The best shape of cluster for the attractive Hubbard model on the square lattice at n = 1

Spin-½ electrons move on an infinite two-dimensional lattice. The bond vectors, in the lattice basis, are (1,0), (0,1). Each site has four bonds.

  H = −Σ_bonds t T_ij + Σ_sites (U/2) q_i²,

with T_ij = Σ_σ (c†_iσ c_jσ + h.c.) and q_i = n_i − 1. Here t = 1 and U = −4. There is n = 1 electron per site, and e is the ground-state energy per site.

Which of these clusters of five sites gives the highest lower bound on e? Sites are named by position, so 10 is the site at (1,0).
  (a) 00 01 02 10 12
  (b) 01 02 10 11 21
  (c) 01 10 11 12 21
  (d) 00 01 02 10 11

Bounds are rounded outwards (lower ones down, upper ones up). Gaps come from the printed numbers.

Averaging a ground state over the lattice's symmetries keeps its energy and gives equivalent terms equal means. So if a cluster operator h has the same total coefficient, for each type of term, as one cell of H, then e = ⟨h⟩, which is at least the lowest level λ of h over all sectors of particle number and Sᶻ. Particle–hole symmetry makes a chemical potential unnecessary. A cluster's means refer to the lowest state of h, or to a mixture if there are several. A cell has two bonds, so with the sites numbered as listed, equal weights are:
cluster | bonds | shape | weight of a bond | of a site
(a) | 12 14 23 35 | path | 1/2 | 1/5
(b) | 12 14 34 45 | tree | 1/2 | 1/5
(c) | 13 23 34 35 | star | 1/2 | 1/5
(d) | 12 14 23 25 45 | 4-ring, one dangling site | 2/5 | 1/5

Upper bounds come from trial states. Uncorrelated sites, filled at random so as to minimize just the on-site terms, have energy −2. A BCS state (on-site pair amplitudes up to 0.35) gives e ≤ −2.7969. Separate strips holding 7/8 of the bonds, in matrix-product states of bond dimension 120, give e ≤ −2.7624. A gap is the distance from a lower bound to −2.7969, relative to the energy −2 + 2.7969 = 0.7969 gained over the uncorrelated sites.

N lists the particle numbers in one optimal mixture, with uncertified probabilities.
cluster | equal weights | optimized weights | gap | N | seconds
(a) | −3.9341 | −3.8141 | 128% | 4 (0.50), 6 (0.50) | 0.1
(b) | −3.8559 | −3.5158 | 90% | 3 (0.070), 4 (0.415), 5 (0.029), 6 (0.416), 7 (0.070) | 0.2
(c) | −3.5079 | −3.2361 | 55% | 2 (0.17), 3 (0.03), 4 (0.26), 5 (0.08), 6 (0.26), 7 (0.03), 8 (0.17) | <0.1
(d) | −3.4992 | −3.3303 | 67% | 4 (0.44), 5 (0.12), 6 (0.44) | 0.1

Cluster (c) is best after optimization, while with equal weights (d) is best. More bonds do not settle it: (d) has 5, against 4 in (c). Reweighting helps (b) most, by 0.3401.

The weights of (a) round to
  h = −1.37(T_12 + T_23)/2 − 0.63(T_14 + T_35)/2 − 1.24(q_1² + q_3²)/2 − 0.79 q_2² + 0.03(q_4² + q_5²)/2.
With 0, 1, 2, … electrons the lowest levels are about −2.00, −2.41, −3.33, −3.52, −3.814, −3.814, −3.814, −3.52, −3.33, −2.41, −2.00. The proved minimum gives e ≥ −3.8142. A separate certificate, not shown, has less rounded coefficients, and its own minimum over all particle numbers gives −3.8141.

The weights of (d) round to
  h = −1.05(T_12 + T_25)/2 − 0.79(T_14 + T_45)/2 − 0.16 T_23 − 0.48(q_1² + q_5²)/2 − 1.06 q_2² + 0.04 q_3² − 0.5 q_4².
The levels are about −2.00, −2.46, −3.22, −3.28, −3.330, −3.333, −3.330, −3.28, −3.22, −2.46, −2.00. The proved minimum gives e ≥ −3.3329. A separate certificate with less rounded coefficients gives −3.3303.

For (c), h is the sum over rows of the coefficient times the average of the operators.
operators | equal share | mean at equal shares (uncertified) | optimized coefficient, rounded
q_i², total −2:
  q_1², q_2², q_4², q_5² | 4/5 | 0.84 | 0
  q_3² | 1/5 | 0.58 | −2
The terms that leave no choice add −2(T_13 + T_23 + T_34 + T_35)/4.
The levels are about −2.00, −2.41, −3.236, −3.236, −3.236, −3.236, −3.236, −3.236, −3.236, −2.41, −2.00. The proved minimum gives e ≥ −3.2361. Equal weights let ⟨q_1²⟩ exceed ⟨q_3²⟩ by 0.26, and the optimum brings both to about 0.72.

The gap 0.4392 of (c) splits among the terms of H by the difference of their uncertified means:
term | coefficient per site | mean in the bound | in the best trial state | part of the gap
T_ij | −2 | 0.8944 | 0.6602 | 0.468
q_i² | −2 | 0.7236 | 0.7383 | −0.029

Two shapes can share H, each adding its own λ. Pairing (c) with (a), (b) or (d) gains nothing at this precision.

Result: −3.2361 ≤ e ≤ −2.7969, a gap of 55%. The lower bound comes from cluster (c), as worked above.

With U tripled, the optimized bounds become (a) −6.8957, (b) −6.7151, (c) −6.5662 and (d) −6.6621, so the lead is unchanged.